Where the heavier nuclei go in HeH₄⁵⁺ as a piece of the face-centred cubic lattice

Sites 1–5 are fixed at (0,2,0), (1,0,1), (1,1,0), (2,1,1) and (3,2,1), in units of 1.1/√2. Arrangement I has He on 1; II has He on 2; III has He on 3; IV has He on 4; V has He on 5. The other sites hold protons. An electron in ℝ³ has H = −½Δ − Σ Zᵢ/rᵢ in atomic units, Zᵢ being the 5 charges and rᵢ its distances to them. How do I, II, III, IV and V rank by the ground energy E, and by E + U with the nuclear repulsion U?

Bounds are rounded outwards (lower ones down, upper ones up). Differences and the percentage come from the printed bounds.

First, each one's point group, its repulsion, and the upper bound from an atomic orbital exp(−Zᵢrᵢ) on the best site:
I (C₁): U = 6/1.1 + 5/√3.63 + 1/2.2 + 2/√6.05 is in [9.346525, 9.346526]. Site 1 feels the potential 1/1.1 + 2/1.91 + 1/2.46 ≈ 2.36, and gives E ≤ −4.32.
II (C₁): U = 7/1.1 + 4/√3.63 + 2/2.2 + 1/√6.05 is in [9.778740, 9.778741]. Site 2 feels the potential 2/1.1 + 1/1.91 + 1/2.2 ≈ 2.80, and gives E ≤ −4.72.
III (C₁): U = 8/1.1 + 4/√3.63 + 1/2.2 + 1/√6.05 is in [10.233286, 10.233287]. Site 3 feels the potential 3/1.1 + 1/1.91 ≈ 3.25, and gives E ≤ −5.14.
IV (C₁): U = 8/1.1 + 4/√3.63 + 1/2.2 + 1/√6.05 is in [10.233286, 10.233287]. Site 4 feels the potential 3/1.1 + 1/1.91 ≈ 3.25, and gives E ≤ −5.14.
V (C₁): U = 6/1.1 + 4/√3.63 + 2/2.2 + 2/√6.05 is in [9.276207, 9.276208]. Site 5 feels the potential 1/1.1 + 1/1.91 + 1/2.2 + 1/2.46 ≈ 2.29, and gives E ≤ −4.25.

By Lieb's monotonicity theorem, E can't fall if none of the 10 distances shrinks. No matching of equal nuclei does that for any two of I, II, III, IV and V.

Write E = −k²/2. Relative to −½Δ + k²/2, each k/rᵢ has the eigenvalue 1/n on the nth shell of Sturmians (hydrogen orbitals with exponent k) about its site. Raising these to 1/(N+1) past shell N can only strengthen the attraction, and dropping them only weaken it, so finite matrices enclose E (Birman–Schwinger). The table has these enclosures, and how many of the 10 pairs they order.
N | I | II | III | IV | V | by E | by E+U | time
2 | [−5.73, −3.47] | [−5.90, −3.80] | [−6.00, −4.00] | [−6.00, −3.98] | [−5.72, −3.39] | 0 | 0 | 90 ms
4 | [−4.84, −4.50] | [−5.18, −4.82] | [−5.42, −5.11] | [−5.41, −5.10] | [−4.78, −4.44] | 5 | 0 | 0.2 s
6 | [−4.750, −4.653] | [−5.102, −5.003] | [−5.352, −5.265] | [−5.342, −5.255] | [−4.688, −4.588] | 8 | 6 | 0.5 s
9 | [−4.725, −4.691] | [−5.078, −5.045] | [−5.332, −5.302] | [−5.322, −5.292] | [−4.661, −4.627] | 9 | 8 | 6.3 s

N = 9 leaves open III/IV in E, and I/V, III/IV in E + U. The ground state is invariant under its point group, and the same shells give a floor ρ under the second invariant level. So an invariant Gaussian trial function with variance σ² has Temple's E ≥ ⟨H⟩ − σ²/(ρ − ⟨H⟩).
I: 565 functions (16 s) give E ≤ ⟨H⟩ ≤ −4.711671 and σ² ≤ 0.000117; with ρ = −3.82, E(I) ≥ −4.711671 − 0.000117/0.891671 ≥ −4.71181.
III: 565 functions (16 s) give E ≤ ⟨H⟩ ≤ −5.3205899 and σ² ≤ 0.000141; with ρ = −3.58, E(III) ≥ −5.3205899 − 0.000141/1.7405899 ≥ −5.320671.
IV: 565 functions (16 s) give E ≤ ⟨H⟩ ≤ −5.3102900 and σ² ≤ 0.000163; with ρ = −3.63, E(IV) ≥ −5.3102900 − 0.000163/1.68029 ≥ −5.310388.
V: 565 functions (16 s) give E ≤ ⟨H⟩ ≤ −4.647589 and σ² ≤ 0.000115; with ρ = −3.85, E(V) ≥ −4.647589 − 0.000115/0.797589 ≥ −4.64774.

With the best bounds above, the differences in E are IV − III in [0.01020, 0.01039], II − IV in [0.232, 0.266], I − II in [0.333, 0.367] and V − I in [0.06393, 0.06423]. So III < IV < II < I < V. The widest enclosure is 4.9% of the least difference between III and V, 0.6728499. The differences in E + U are I − V in [0.00609, 0.00639], II − I in [0.065, 0.100], III − II in [0.178, 0.212] and IV − III in [0.01020, 0.01039]. So V < I < II < III < IV.